Is there a complete gap above band 4 of a rectangular lattice with plane group p2gg?

An atom in the infinite continuum has H = −∇² + V with

V = −cos x cos y + sin x sin 2y.

The coordinates are the phases bᵢ·r of the cell's reciprocal basis, so ∇² = ∂x² + 0.5∂y², with energies in units of ħ²b₁²/2m. Reciprocal vectors G = (h, j) have integer entries, and |G|² = h² + 0.5j². Bound Δ = min E₅(k) − max E₄(k), over the whole Brillouin zone of the primitive cell.

Bounds are rounded outwards (lower ones down, upper ones up), and squared distances are rounded up. Percentages and bounds on Δ come from the printed numbers, unless marked “before rounding” or “by slope”.

Term by term V ≥ −(1×1 + 1×1) = −2, and subdividing the cell proves V ≥ v = −1.26. Treated as separate oscillators (uncertified), the wells give Δ ≈ 1.3.

well at (in units of π) | per primitive cell | V | curvatures κ | quanta √(2κ) | lowest level
(0.72, 0.79) | 4 | −1.25 | 0.888, 2.11 | 1.33, 2.05 | 0.44

Symmetry and time reversal leave 1/4 of the zone, a quadrilateral with corners Γ = (0, 0), Y = (0, 1/2), X = (1/2, 0) and S = (1/2, 1/2), where |k|² ≤ 3/8. Plane waves up to a cutoff give upper bounds. On the rest H(k) ≥ d(G) = (|G| − |k|max)² − 1.26. If every d exceeds 1.4, subtracting Σ V|G⟩⟨G|V/(d − 1.4) over them (Schur) gives a lower matrix, whose levels below 1.4 are lower bounds at every k. Where a coarse search puts the edges, the two matrices give:

G² up to | waves | least d | E₄ at Γ | E₅ at X
2 | 11 | (√3 − 0.612)² − 1.26 ≈ −0.005 | ≤ 0.766, no lower bound | ≤ 1.014, no lower bound
5.5 | 27 | (√6 − 0.612)² − 1.26 ≈ 2.1 | [0.605, 0.724] | [0.849, 0.951]
11 | 51 | (√12 − 0.612)² − 1.26 ≈ 6.9 | [0.70767, 0.70793] | [0.93382, 0.93438]
22 | 101 | (√24 − 0.612)² − 1.26 ≈ 17.1 | [0.707788, 0.707789] | [0.934090, 0.934091]

With 101 waves, the symmetry points and corners show that Δ ≤ 0.935 − 0.707 = 0.228:

k | levels for V = 0 | lower bands, roughly | E₄ | E₅
Γ | 0, 1/2 (×2), 1 (×2) | −0.23, 0.06, 0.31 | [0.707, 0.708] | [1.142, 1.143]
Y | 1/8 (×2), 9/8 (×6) | −0.13, −0.13, 0.58 | [0.584, 0.585] | [1.085, 1.086]
X | 1/4 (×2), 3/4 (×4) | −0.07, −0.07, 0.44 | [0.437, 0.438] | [0.934, 0.935]
S | 3/8 (×4), 11/8 (×4) | −0.06, −0.06, 0.36 | [0.363, 0.364] | [1.292, 1.293]

In between, use that H(k) − |k|² is affine in k. Cut the domain into six cells and freeze the four lowest states of each centre. Their top Ritz value is at least E₄ and convex in k, so the corners prove E₄ ≤ 0.800:

corners | top Ritz value there
Γ, Y, (1/4, 1/4) | 0.800, 0.708, 0.624
Γ, (1/4, 0), (1/8, 1/8) | 0.775, 0.594, 0.654
(1/8, 1/8), (1/4, 0), (1/4, 1/4) | 0.662, 0.575, 0.569
(1/4, 0), X, (1/4, 1/4) | 0.576, 0.500, 0.572
(1/4, 1/4), Y, S | 0.569, 0.761, 0.446
(1/4, 1/4), X, S | 0.570, 0.528, 0.429

For E₅, cut the domain afresh, and in each cell add to the lower matrix a large multiple of the projector on the centre's four lowest states. That has rank four, so the least eigenvalue μ is still at most E₅. For any point c, μ − |k − c|² is concave in k, so its least value at the corners bounds the whole cell. With rounded entries this gives E₅ ≥ 0.865:

corners | μ there | c | squared distance to c | least difference
Γ, Y, S | 1.021, 0.961, 0.989 | (0.22, 0.37) | 0.117, 0.057, 0.087 | 0.902
Γ, (1/4, 0), (1/4, 1/4) | 1.049, 1.062, 0.939 | (1/4, 1/4) | 0.094, 0.032, 0 | 0.939
(1/4, 0), (3/8, 1/8), (1/4, 1/4) | 1.042, 0.941, 0.996 | (3/8, 1/8) | 0.024, 0, 0.024 | 0.941
(1/4, 0), X, (3/8, 1/8) | 1.039, 0.895, 0.942 | X | 0.063, 0, 0.024 | 0.895
(1/4, 1/4), X, (1/2, 1/4) | 0.989, 0.865, 1.013 | X | 0.094, 0, 0.032 | 0.865
(1/4, 1/4), (1/2, 1/4), S | 0.931, 1.035, 1.262 | (1/4, 1/4) | 0, 0.063, 0.094 | 0.931

Conversely, E₄ ≥ 0.7077883 at Γ and E₅ ≤ 0.9340554 at about (0.496, 0), found by the bisection below, so Δ ≤ 0.2262671. The slack is the distance to that, as a share of its size. Now bisect the worst cell repeatedly, each half keeping its parent's bound if that is better. Here the corner values and distances aren't rounded. For comparison, the last column uses only that √(E + 1.26) has slope at most 1 in k, with at least as many cells.

cells | max E₄ ≤ | min E₅ ≥ | Δ ≥ | slack | time | Δ ≥, by slope
2 + 2 | 0.925 | 0.812 | −0.113 | 150% | 15 ms | −1.635
6 + 6 | 0.800 | 0.865 | 0.065 | 71% | 58 ms | −0.785
24 + 24 | 0.7142 | 0.9326 | 0.2184 | 3.5% | 0.3 s | −0.215
100 + 100 | 0.7077900 | 0.9340551 | 0.2262651 | 0.00088% | 1.1 s | 0.085

So 0.2262651 ≤ Δ ≤ 0.2262671, and the gap is complete. Before rounding, the cutoff's uncertainty in the two levels behind the upper bound makes up 20% of this interval. Discarding the cells whose bounds rule them out puts the maximum within 0.019 of Γ and the minimum within 0.002 of (0.496, 0), up to symmetry, so the gap is indirect. The oscillator estimate is about 5.7 times the gap.

The same proof at other depths gives:

V scaled by | max E₄ | min E₅ | Δ
0.25 | [1.031, 1.032] | [0.809, 0.811] | [−0.223, −0.220]
0.5 | [0.933, 0.934] | [0.862, 0.864] | [−0.072, −0.069]
0.75 | [0.829, 0.831] | [0.905, 0.906] | [0.074, 0.077]
1 | [0.7077883, 0.7077900] | [0.9340551, 0.9340554] | [0.2262651, 0.2262671]

The gap opens between 0.5 and 0.75 times this depth.